Random springs in a harmonic anisotropic triangular lattice: the zero-point energy

Atoms of mass 1 on the infinite anisotropic triangular lattice (parallel chains, joined by zigzag bonds) have one displacement x each. A site has 2 chain bonds and 4 zigzag bonds. A bond costs ½K(x_i − x_j)², with K = 2 (chain) and 1 (zigzag). Independently, with probability 2/3, each chain bond has its stiffness multiplied by 4.
Bound the quantum ground-state energy per atom, e, with ħ = 1.

Bounds and ranges, including those in percent, are rounded outwards (lower ends down, upper ends up). Gaps and other percentages come from the printed bounds.

Let ξ = 1 or 4 be the factor on a chain bond's stiffness, so that ξ_k = ⟨ξᵏ⟩ = 3, 11, 43, 171. With D the force-constant matrix in mass-weighted coordinates, e = ½ tr √D per atom. This is 1.36497 to 1.36500 if every ξ = 1, and 2.11153 to 2.11161 if every ξ = 4. It is jointly concave in the ξ's and, as a trace norm, jointly convex in their square roots. By Jensen's inequality, the uniform crystal with ξ = 3 gives e ≤ 1.8996, and that with ξ = 25/9 = ⟨√ξ⟩² gives e ≥ 1.8487. Raising one ξ lowers D^(−1/2), and with it the slope of e in any other, so e is also concave in the probability. Two pure domains thus give e ≥ 1/3 × 1.36497 + 2/3 × 2.11153 ≥ 1.8626.

At most μ₀ = 1 mode per atom can have ω > 0. The moments μ_k = tr Dᵏ per atom are sums over closed walks on the springs. Staying on one has the weight K(1/m_i + 1/m_j), and stepping to another at the same atom ±K/m. Using one chain bond j times brings a factor ξ_j:
μ₁ = 4 + 4ξ₁ = 16
μ₂ = 20 + 32ξ₁ + 16ξ₂ + 8ξ₁² = 364
μ₃ = 112 + 216ξ₁ + 192ξ₂ + 96ξ₁² + 64ξ₃ + 96ξ₁ξ₂ = 9656
μ₄ = 676 + 1408ξ₁ + 1664ξ₂ + 832ξ₁² + 1024ξ₃ + 1536ξ₁ξ₂ + 256ξ₄ + 512ξ₁ξ₃ + 288ξ₂² + 64ξ₁²ξ₂ = 276420

Now 2e sums ω over the modes, and μ_k sums ω²ᵏ. By Hölder's inequality, e ≤ ½√(μ₀μ₁) ≤ 2.0000 and e ≥ ½√(μ₁³/μ₂) ≥ 1.6772. Polynomials that are nonnegative for ω ≥ 0 and have no odd power beyond ω, summed over the modes, do better:
(ω − 3)²(ω − 5)²(ω² + 16ω + 79) = ω⁶ − 83ω⁴ + 3811ω² − 15360ω + 17775 ≥ 0, so 30720e ≤ 17775μ₀ + 3811μ₁ − 83μ₂ + μ₃, or e ≤ 1.8944.
ω(ω − 4)²(ω − 5)²(101ω³ + 1818ω² + 11821ω + 29160) = 101ω⁸ − 8682ω⁶ + 291381ω⁴ − 5769200ω² + 11664000ω ≥ 0, so 23328000e ≥ 5769200μ₁ − 291381μ₂ + 8682μ₃ − 101μ₄, or e ≥ 1.8072.

Such polynomials with n double roots need the moments up to μ_2n, and the best roots are Gauss nodes. The moments are exact, from an expansion in the fluctuations of ξ with the listed number of terms.
n | μ_2n/μ_(2n−1) | terms | e ≥ | e ≤ | gap/upper bound | seconds from n − 1 to n
2 | 28.6 | 54 | 1.823 | 1.892 | 3.6% | 0.004
3 | 30.7 | 254 | 1.8533 | 1.8791 | 1.4% | 0.005
4 | 31.8 | 1116 | 1.8621 | 1.8751 | 0.69% | 0.008
5 | 32.5 | 4942 | 1.8663 | 1.8736 | 0.39% | 0.02
6 | 32.9 | 20344 | 1.8684 | 1.8728 | 0.23% | 0.2
8 | 33.5 | 343244 | 1.87023 | 1.87221 | 0.11% | 2
9 | 33.7 | 1392182 | 1.87063 | 1.87208 | 0.077% | 11
In all, 1.87063 ≤ e ≤ 1.87208.

The random mixture lies 0.42% to 0.51% above two pure domains. At other probabilities, with n = 8:
probability | μ₁ | μ₂ | e ≥ | e ≤ | excess over domains
0.1 | 9.2 | 115.12 | 1.44152 | 1.44354 | 0.1% to 0.3%
0.25 | 11 | 176.5 | 1.55718 | 1.55941 | 0.3% to 0.6%
0.5 | 14 | 286 | 1.74663 | 1.74874 | 0.4% to 0.7%
0.75 | 17 | 404.5 | 1.93117 | 1.93308 | 0.3% to 0.5%
0.9 | 18.8 | 479.92 | 2.03934 | 2.04111 | 0.11% to 0.21%